Blume–Capel model on the honeycomb lattice, with J₁, J₂, J₃, J₄, J₅ and D

The infinite honeycomb lattice consists of the integer points (x, y) with x − y not divisible by 3, with metric R² = x² + xy + y². Each site has a spin S = 0 or ±1, and H = Σ J SᵢSⱼ + Σ D Sᵢ², counting each pair once, with couplings labelled by symmetry class.

class | R² | example | pairs per site
1 | 1 | (1,0) to (0,1) | 3/2
2 | 3 | (2,0) to (0,1) | 3
3 | 4 | (−1,0) to (1,0) | 3/2
4 | 7 | (−2,0) to (0,1) | 3
5 | 9 | (−2,0) to (1,0) | 3

Bound the ground-state energy per site, E₀, for (J₁, J₂, J₃, J₄, J₅, D) = (3, 1, −1, 1, 1, −1), (−8, 5, 1, 4, −2, 7) and (12, 1, −2, −3, 3, −2).

With spatial averages Q = ⟨S²⟩ and C = ⟨SᵢSⱼ⟩, the energy per site is E = (3/2)J₁C₁ + 3J₂C₂ + (3/2)J₃C₃ + 3J₄C₄ + 3J₅C₅ + DQ. An inequality that holds in every state of a small cluster can be averaged over all the cluster's symmetry images. That makes it a linear constraint on these moments in any configuration, periodic or not. Below, a, b, c, … are the values on a cluster's sites, in order, and brackets give the classes of their pairs. Each step adds a constraint that the last optimum violates, and minimizes E again. The steps were picked from a wider search, with the final certificate known.

For (3, 1, −1, 1, 1, −1), E = −Q + (9/2)C₁ + 3C₂ − (3/2)C₃ + 3C₄ + 3C₅. Term by term, E ≥ −16 at the moments (Q, C₁, C₂, C₃, C₄, C₅) = (1, −1, −1, 1, −1, −1).
On the triangle a (−2,0), b (1,0), c (0,1) [bc in class 1; ac in 4; ab in 5], ab + ac + bc ≥ −1 in all 3³ states, so L₁ = 1 + C₁ + C₄ + C₅ ≥ 0. It was −2 at the last optimum; now linear programming gives E ≥ −10 at (1, −1, −1, 1, −1, 1).
On the triangle a (1,0), b (2,0), c (0,1) [ab, ac in 1; bc in 2], ab + ac + bc ≥ −1 in all 3³ states, so L₂ = 1 + 2C₁ + C₂ ≥ 0. It was −2; now E ≥ −17/2 at (1, 0, −1, 1, −1, 0).
On (1,0), (3,1), (0,2) [ac in 2; ab, bc in 4], ab + ac + bc ≥ −1 in all 3³ states, so L₃ = 1 + C₂ + 2C₄ ≥ 0. It was −2, but (1, 0, −1, 1, 0, −1) still reaches −17/2.
On (−1,0), (1,0), (2,0) [bc in 1; ab in 3; ac in 5], −ab + ac − bc ≥ −1 in all 3³ states, so L₄ = 1 − C₁ − C₃ + C₅ ≥ 0. It was −1; now E ≥ −7 at (1, −1/3, −1/3, 1, −1/3, −1/3).
The certificate is E + 7 = (3/2)L₁ + (9/4)L₂ + (3/4)L₃ + (3/2)L₄ + (1 − Q), in which no term is negative. From above, a search of periodic cells suggests S = −1 where x + y ≡ 0 mod 2; otherwise S = +1 (4-site cell). Per cell SᵢSⱼ sums to −2 over 6, −4 over 12, 6 over 6, −4 over 12 and −4 over 12 pairs, which matches the optimum, so E₀ = −7.
Relative to the ordering energy (a uniformly random configuration’s energy minus this one’s), −2/3 + 7 = 19/3, the gap went 142%, 47%, 24%, 24%, 0, and dropping one constraint reopens it to 47% (L₁), 47% (L₂), 24% (L₃) or 24% (L₄). For general couplings the multipliers are (J₁ − 4J₂ + 2J₄ + 2J₅)/2 on L₁, (J₁ + 8J₂ − 4J₄ + 2J₅)/4 on L₂, (4J₂ + 4J₄ − J₁ − 2J₅)/4 on L₃, (4J₂ + 4J₅ − J₁ − 2J₄)/2 on L₄, −D on (1 − Q) and (J₁ − 4J₂ − 3J₃ + 2J₄ − 4J₅)/2 on (1 − C₃). Varying J₂ alone, the proof holds for 1/4 ≤ J₂ ≤ 1.

For (−8, 5, 1, 4, −2, 7), E = 7Q − 12C₁ + 15C₂ + (3/2)C₃ + 12C₄ − 6C₅. With L₁ to L₄, E ≥ −69/2 at (0, 1, −1, −1, 0, 1).
On (1,0), (0,1) [in class 1], the integer N = b−a has ⟨N⟩ = 0 and ⟨N²⟩ = 2Q − 2C₁, so N(N−1) ≥ 0 gives L₅ = Q − C₁ ≥ 0. It was −1; now E ≥ −55/2 at (1, 1, −1, −1, 0, 1).
On the sites of L₂, (2a−b−c)(2a−b−c−1) ≥ 0 gives L₆ = 3Q − 4C₁ + C₂ ≥ 0. It was −2; now E ≥ −43/2 at (1, 1/2, −1, −1, 0, 1).
On (2,0), (0,1), (1,2) [all pairs in class 2], ab + ac + bc ≥ −1 in all 3³ states, so L₇ = 1 + 3C₂ ≥ 0. It was −2; now E ≥ −35/2 at (1, 2/3, −1/3, −1, −1/3, 1).
On the sites of L₁, (a−2b+c)(a−2b+c−1) ≥ 0 gives L₈ = 3Q − 2C₁ + C₄ − 2C₅ ≥ 0. It was −2/3; now E ≥ −31/2 at (1, 2/3, −1/3, −1, −1/3, 2/3).
On (−1,0), (1,0), (0,2) [bc in 2; ab in 3; ac in 4], ab + ac + bc ≥ −1 in all 3³ states, so L₉ = 1 + C₂ + C₃ + C₄ ≥ 0. It was −2/3; now E ≥ −29/2 at (1, 2/3, −1/3, −1/3, −1/3, 2/3).
On a (1,0), b (0,1), c (3,1), d (0,2) [ab, bd in 1; ad in 2; ac, cd in 4; bc in 5], 2c² − ab + 2ac + ad − 2bc − bd + 2cd ≥ −1 in all 3⁴ states, so L₁₀ = 1 + 2Q − 2C₁ + C₂ + 4C₄ − 2C₅ ≥ 0. It was −4/3; now E ≥ −67/6 at (1, 2/3, −1/3, −7/9, 1/9, 8/9).
On the sites of L₄, (a+b−2c)(a+b−2c−1) ≥ 0 gives L₁₁ = 3Q − 2C₁ + C₃ − 2C₅ ≥ 0. It was −8/9; now E ≥ −109/10 at (1, 2/3, −1/3, −3/5, −1/15, 8/15).
On the sites of L₄, ab − ac − bc ≥ −1 in all 3³ states, so L₁₂ = 1 − C₁ + C₃ − C₅ ≥ 0. It was −4/5; now E ≥ −21/2 at (1, 2/3, −1/3, −1/3, −1/3, 0).
On the centred triangle a (1,−1), b (1,0), c (2,0), d (0,1) [ab, bc, bd in 1; ac, ad, cd in 2], 2b² − 2ab + ac + ad − 2bc − 2bd + cd ≥ −1 in all 3⁴ states, so L₁₃ = 1 + 2Q − 6C₁ + 3C₂ ≥ 0. It was −2; now E ≥ −17/2 at (1, 1/3, −1/3, −1/3, −1/3, 1/3).
The certificate is E + 17/2 = (11/4)L₇ + L₉ + (11/4)L₁₀ + (1/2)L₁₂ + L₁₃ + (1/2)(1 − Q). Take S = −1 where y ≡ 0, 1 mod 4; otherwise S = +1 (8-site cell). Per cell SᵢSⱼ sums to 4 over 12, −8 over 24, −4 over 12, −8 over 24 and 8 over 24 pairs, which matches the optimum, so E₀ = −17/2.
Relative to the ordering energy, 14/3 + 17/2 = 79/6, the gap went 197%, 144%, 99%, 68%, 53%, 46%, 20%, 18%, 15%, 0, and dropping one constraint reopens it to 42% (L₇), 2.5% (L₉), 23% (L₁₀), 3.0% (L₁₂) or 15% (L₁₃). As C₃ = −1/3 − (1/6)L₇ + (2/3)L₉ − (1/6)L₁₀ + (1/3)L₁₂ − (1/3)(1 − Q), any configuration within ε of E₀ has −1/3 − (2/3)ε ≤ C₃ ≤ −1/3 + (2/3)ε.

For (12, 1, −2, −3, 3, −2), E = −2Q + 18C₁ + 3C₂ − 3C₃ − 9C₄ + 9C₅. With L₁ to L₁₃, E ≥ −38 at (1, −1, 1, 1, 1, −1).
On (−1,0), (2,0), (0,2) [bc in 3; ac in 4; ab in 5], (2c−a−b)(2c−a−b−1) ≥ 0 gives L₁₄ = 3Q − 2C₃ − 2C₄ + C₅ ≥ 0. It was −2; now E ≥ −35 at (1, −1, 1, 0, 1, −1).
On (0,1), (3,1), (0,4) [all pairs in class 5], ab + ac + bc ≥ −1 in all 3³ states, so L₁₅ = 1 + 3C₅ ≥ 0. It was −2; now E ≥ −30 at (1, −1, 1, 1/3, 1, −1/3).
On a (1,0), b (0,1), c (2,1), d (3,1), e (0,2), add these lines, whose means follow the arrows:
  ab + be + cd → 3C₁
  ae − (ac + ce) → −C₂
  −bc → −C₃
  −(ad + de) → −2C₄
  −bd → −C₅
Over 3⁵ states the least sum is −2, so L₁₆ = 2 + 3C₁ − C₂ − C₃ − 2C₄ − C₅ ≥ 0. It was −4; now E ≥ −20 at (1, −1/3, −1/3, −1/3, 1, −1/3).
On the sites of L₃, (a−2b+c)(a−2b+c−1) ≥ 0 gives L₁₇ = 3Q + C₂ − 4C₄ ≥ 0. It was −4/3; now E ≥ −19 at (1, −1/3, −1/3, 1/3, 2/3, −1/3).
On a (1,−1), b (−1,0), c (1,0), d (2,0), e (0,2), add:
  ac + cd → 2C₁
  ab + ad − ce → C₂
  bc − de → 0, in class 3
  −(ae + be) → −2C₄
  bd → C₅
Over 3⁵ states the least sum is −2, so L₁₈ = 2 + 2C₁ + C₂ − 2C₄ + C₅ ≥ 0. It was −2/3; now E ≥ −18 at (1, −1/3, −1/3, 1, 1/3, −1/3).
On a (1,−1), b (1,0), c (2,0), d (−1,1), e (0,2), add:
  ab + bc → 2C₁
  ac + de − (bd + be) → 0, in class 2
  −(ad + ce) → −2C₃
  −(ae + cd) → −2C₄
Over 3⁵ states the least sum is −2, so L₁₉ = 1 + C₁ − C₃ − C₄ ≥ 0. It was −2/3; now E ≥ −35/2 at (1, −1/2, 0, 1/6, 1/3, −1/3).
The certificate is E + 35/2 = (27/8)L₂ + (25/8)L₁₅ + (9/4)L₁₆ + (15/8)L₁₈ + (3/4)L₁₉ + 2(1 − Q). Take S = −1 where 4x − y ≡ 1, 2, 4, 8, 10, 11, 17, 19 mod 24; otherwise S = +1 (16-site cell). Per cell SᵢSⱼ sums to −12 over 24, 0 over 48, 4 over 24, 16 over 48 and −16 over 48 pairs, which matches the optimum, so E₀ = −35/2.
Relative to the ordering energy, −4/3 + 35/2 = 97/6, the gap went 127%, 108%, 77%, 15%, 9.3%, 3.1%, 0, and dropping one constraint reopens it to 12% (L₂), 21% (L₁₅), 28% (L₁₆), 8.6% (L₁₈) or 3.1% (L₁₉). For general couplings the multipliers are (9J₁ + 12J₂ − 3J₃ + 24J₄)/16 on L₂, (3J₁ − 12J₂ − J₃ + 8J₄ + 16J₅)/16 on L₁₅, (3J₁ − 12J₂ + 3J₃)/8 on L₁₆, (12J₂ + 9J₃ − 3J₁ − 24J₄)/16 on L₁₈, (12J₂ − 3J₁ − 15J₃)/8 on L₁₉ and −D on (1 − Q). Varying D alone, the proof holds for D ≤ 0.

The searches whose results were kept took 0.4 s.